A moment bootstrap for the Hubbard model on the triangular lattice at n = 13/8

Spin-½ electrons move on an infinite two-dimensional lattice. The bond vectors, in the lattice basis, are (1,0), (0,1), (1,1). Each site has six bonds.

  H = −Σ_bonds t T_ij + Σ_sites U d_i,

with T_ij = Σ_σ (c†_iσ c_jσ + h.c.), n_i = n_i↑ + n_i↓ and d_i = n_i↑ n_i↓. Here t = 1 and U = 12. There are n = 13/8 electrons per site, and e is the ground-state energy per site. Which families of operators raise the lower bound on e most?

Bounds on e are rounded outwards (lower ones down, upper ones up), and a tiny safety margin can shift even round values. Gaps and percentages come from the rounded bounds.

For any operators O_a, the matrix ⟨O_a† O_b⟩ is positive semidefinite. The expectation values (moments) of a ground state averaged over the symmetries of H obey this. So the least energy of all symmetric moments that do, and that have the given density, is a lower bound, which a sum of squares certifies. Sites are named by position, so 10 is the site at (1,0). The equation of motion
  [c↑(11), H] = −[c↑(00) + c↑(01) + c↑(10) + c↑(12) + c↑(21) + c↑(22)] + 12 n↓(11) c↑(11)
suggests which O to try.

Positive density matrices on single bonds, kept throughout, give e ≥ 5.2499. At that optimum the amplitudes g = ⟨c†_i↑ c_j↑⟩ around a site have Σg² = 6 × 0.1875² ≈ 0.211, above Pauli's limit ⟨n↑⟩(1 − ⟨n↑⟩) = 0.813 × 0.187 ≈ 0.152. Operators are taken from windows: those of radius 0 to 2, counted in bonds, around the site 00 hold 1, 7 and 19 sites. Taking as O every c_i and c†_i in the largest window gives 6.4768. That optimum has Σg² = 6 × 0.0853² ≈ 0.044. The site is empty, spin up, spin down or doubly occupied with probabilities 0, 0.1875, 0.1875 and 0.625, for which Cauchy–Schwarz allows 0.1875(√0 + √0.625)² ≈ 0.117. Adding b_iσ = (2n_i,−σ − 1)c_iσ gives 6.5119. With windows of radius 0, 1 and 2 this bound is 5.2499, 6.3867 and 6.5119.

Upper bounds come from trial states. Uncorrelated sites, filled at random so as to minimize just the on-site terms, have energy 7.5. A Hartree–Fock state (local spins up to 0.19, a net spin of 0.19 per site) gives e ≤ 6.6654. Separate strips holding 5/6 of the bonds, in matrix-product states of bond dimension 50, give e ≤ 6.7485. A gap is the distance from a lower bound to 6.6654, relative to the energy 7.5 − 6.6654 = 0.8346 gained over the uncorrelated sites.

Each round now tries every remaining family and keeps the best. One-site operators fill the window of radius 2, and the others that of radius 1, which has 12 bonds. Here a pair i, j is a bond; a triple i, j, k is any three connected sites; l is two bonds from i; ñ_i = n_i − 1; S is the spin. Adjoints and all spin components are included. The 4-site ρ is the density matrix of the sites 00 01 10 11. A ground state also has ⟨[H, O]⟩ = 0, which is tried for number-conserving O of low degree whose equation needs no new moments. Each entry is the rise of the rounded lower bound, in percent of the distance 0.1535 from 6.5119 to the upper bound, and 0 stands for anything under 0.05.
family | new moments at first | round 1 | round 2 | round 3 | round 4
{n_i, n_i², S_i, c†_i c_j} | 77 | 0 | 0.7 | 1.0 | 0
{c_i c_i, c_i c_j} | 30 | 0 | 0 | 0.5 | 0.1
ñ_i c_j | 54 | 0 | 1.6 | 4.9 | kept
S_i c_j | 64 | 5.3 | kept | kept | kept
c†_i c_j c_j | 55 | 0 | 1.8 | 2.1 | 0.7
S_i S_j | 16 | 0 | 0 | 0 | 0
S_i b_j | 64 | 5.2 | 1.8 | 1.8 | 0.9
ñ_i b_j | 54 | 0 | 0.5 | 2.9 | 0.3
c†_i c_j c_k | 498 | 2.6 | 8.9 | kept | kept
c_i c_j c_k | 148 | 0 | 0 | 3.5 | 0.7
S_i c_l | 66 | 2.0 | 7.1 | 3.3 | 1.2
4-site ρ | 261 | 0 | 3.5 | 3.5 | 0.7
⟨[H, O]⟩ = 0 | 0 | no equations | no equations | 0.4 | 0.2
Once S_i c_j is in, the gain from c†_i c_j c_k grows from 2.6% to 8.9%. Once S_i c_j is in, the gain from S_i c_l grows from 2.0% to 7.1%.

In the ladder each row adds to those above it. The last columns are some uncertified means at one optimum. Sums and limits use their unrounded values.
added | moments | largest matrix | seconds for this solve alone | lower bound | gap | T_ij | S_i·S_j | Σg² | its Cauchy–Schwarz limit
bonds only | 10 | 4 | <0.1 | 5.2499 | 170% | 0.750 | 0.000 | 0.211 | 0.117
c_i | 17 | 19 | <0.1 | 6.4768 | 23% | 0.341 | −0.034 | 0.044 | 0.117
b_i | 31 | 38 | <0.1 | 6.5119 | 18% | 0.329 | −0.039 | 0.041 | 0.117
S_i c_j | 95 | 62 | 0.1 | 6.5201 | 17% | 0.327 | 0.016 | 0.040 | 0.119
c†_i c_j c_k | 632 | 188 | 8 | 6.5337 | 16% | 0.324 | 0.013 | 0.039 | 0.123
ñ_i c_j | 696 | 212 | 11 | 6.5412 | 15% | 0.321 | 0.011 | 0.039 | 0.123
S_i c_l | 770 | 230 | 12 | 6.5431 | 15% | 0.321 | 0.013 | 0.039 | 0.123

From the bound 6.5431 after round 4, leaving out c_i costs 0.0403; b_i costs 0.0379; c†_i c_j c_k costs 0.0103; S_i c_j costs 0.0070; ñ_i c_j costs 0.0043; S_i c_l costs 0.0019.

The gap 0.1223 of the best bound splits among the terms of H by the difference of their uncertified means:
term | coefficient per site | mean in the bound | in the best trial state | part of the gap
d_i | 12 | 0.62544 | 0.62500 | −0.0053
T_ij | −3 | 0.32071 | 0.27821 | 0.1275
These approximate parts add up to 0.1222.

Result: 6.5431 ≤ e ≤ 6.6654, a gap of 15%.